Two spinless fermions on a ring with a well

Two spinless fermions (ħ = m = 1) move in the continuum on a ring of circumference 4, with −2 ≤ x ≤ 2, in the potential v(x) = −0.5χ[−0.25, 0.25], where χ is 1 on its interval and 0 elsewhere. They have the Gaussian repulsion w(r) = 0.5 exp(−r²) along the chord r = (4/π)|sin(πΔx/4)|. E is the lowest level without flux. What does a flux Φ of half a quantum do?

Bounds, including those on w and one-particle levels, are rounded outwards (lower ones down, upper ones up). Tabulated gaps come from the printed numbers.

The lowest one-particle levels are:
Φ | orbital | free wavenumber | energy to first order in v | certified at least
0 | 1 | 0 | 0 − 0.0625 | −0.0712
0 | 2, 3 | ±(1/2)π | 1.2337 − 0.0625 ± 0.0563 | 1.1169, 1.2273
0 | 4, 5 | ±π | 4.9348 − 0.0625 ± 0.0398 | 4.8352, 4.9117
½ | 1, 2 | ±(1/4)π | 0.3084 − 0.0625 ± 0.0609 | 0.1769, 0.3067
½ | 3, 4 | ±(3/4)π | 2.7758 − 0.0625 ± 0.0490 | 2.6671, 2.7620
Dropping w gives E ≥ −0.0712 + 1.1169 = 1.0457, and w ≥ w(4/π) ≥ 0.098 raises that to 1.1437.

A preliminary trial state gives E ≤ 1.21. Bazley's inequality w ≥ P[P(w + c)⁻¹P]⁻¹P − c holds for any projection P and shift c > 0. If P keeps the orbital products with energy under the cutoff 1.21 + c, all others stay at or above 1.21, and a finite matrix gives the bound. For the orbitals (1,2) alone, ⟨w⟩ ≈ 0.259 − 0.098 ≈ 0.161 would become 1/0.3166 − 3 ≈ 0.159 at c = 3. The cutoff 4.21 keeps (1,2), (1,3) and (2,3), where 1/(w + 3) ≈ [[0.317, 0, 0], [0, 0.316, −0.001], [0, −0.001, 0.309]]. From unrounded entries and orbital energies, H becomes [[1.2048, 0, 0], [0, 1.3193, 0.0075], [0, 0.0075, 2.5818]], which gives 1.204. The final trial state's main configurations in the first eight orbitals have these uncertified weights.
orbitals | energy | in that matrix's lowest state | in the final trial state
(1,2) | −0.0712 + 1.1169 = 1.0457 | 1.0000 | 0.9998
all others | – | under 0.0005 | 0.0002

Rayleigh–Ritz gives upper bounds, and gaps are relative to w's effect, 0.160.
c | cutoff | states | lower | upper | gap | time
3 | 4.21 | 3 | 1.2047 | 1.2067 | 1.3% | 30 ms
10 | 11.21 | 12 | 1.205476 | 1.205504 | 0.018% | 40 ms
30 | 31.21 | 37 | 1.2054830 | 1.2054890 | 0.0038% | 40 ms
At the fixed cutoff 11.21, c = 0.5 gives 1.205214, c = 5 gives 1.205456, c = 10 gives 1.205476 and c = 11 gives only the omitted states' 11.21 − 11 = 0.21. Altogether 1.2054830 ≤ E ≤ 1.2054890. Even without w, the enclosures of the orbital energies would leave a gap of 5.8×10⁻⁶.

The same method encloses the other state.
state | bound without w | main orbitals and weight | lower | upper | minus E
lowest level at Φ = ½ | 0.4836 | (1,2), over 99% | 0.6452029 | 0.6452075 | [−0.5602861, −0.5602755]
The flux lowers the ground state by between 0.5602755 and 0.5602861.

Other repulsions give:
w | ground state at Φ = 0 | at Φ = ½ | shift
0.05 exp(−r²) | [1.06182, 1.06184] | [0.49999, 0.50000] | [−0.56185, −0.56182]
0.125 exp(−r²) | [1.08590, 1.08591] | [0.52433, 0.52434] | [−0.56158, −0.56156]
0.25 exp(−r²) | [1.12590, 1.12592] | [0.56477, 0.56479] | [−0.56115, −0.56111]
0.75 exp(−r²) | [1.28449, 1.28450] | [0.72503, 0.72504] | [−0.55947, −0.55945]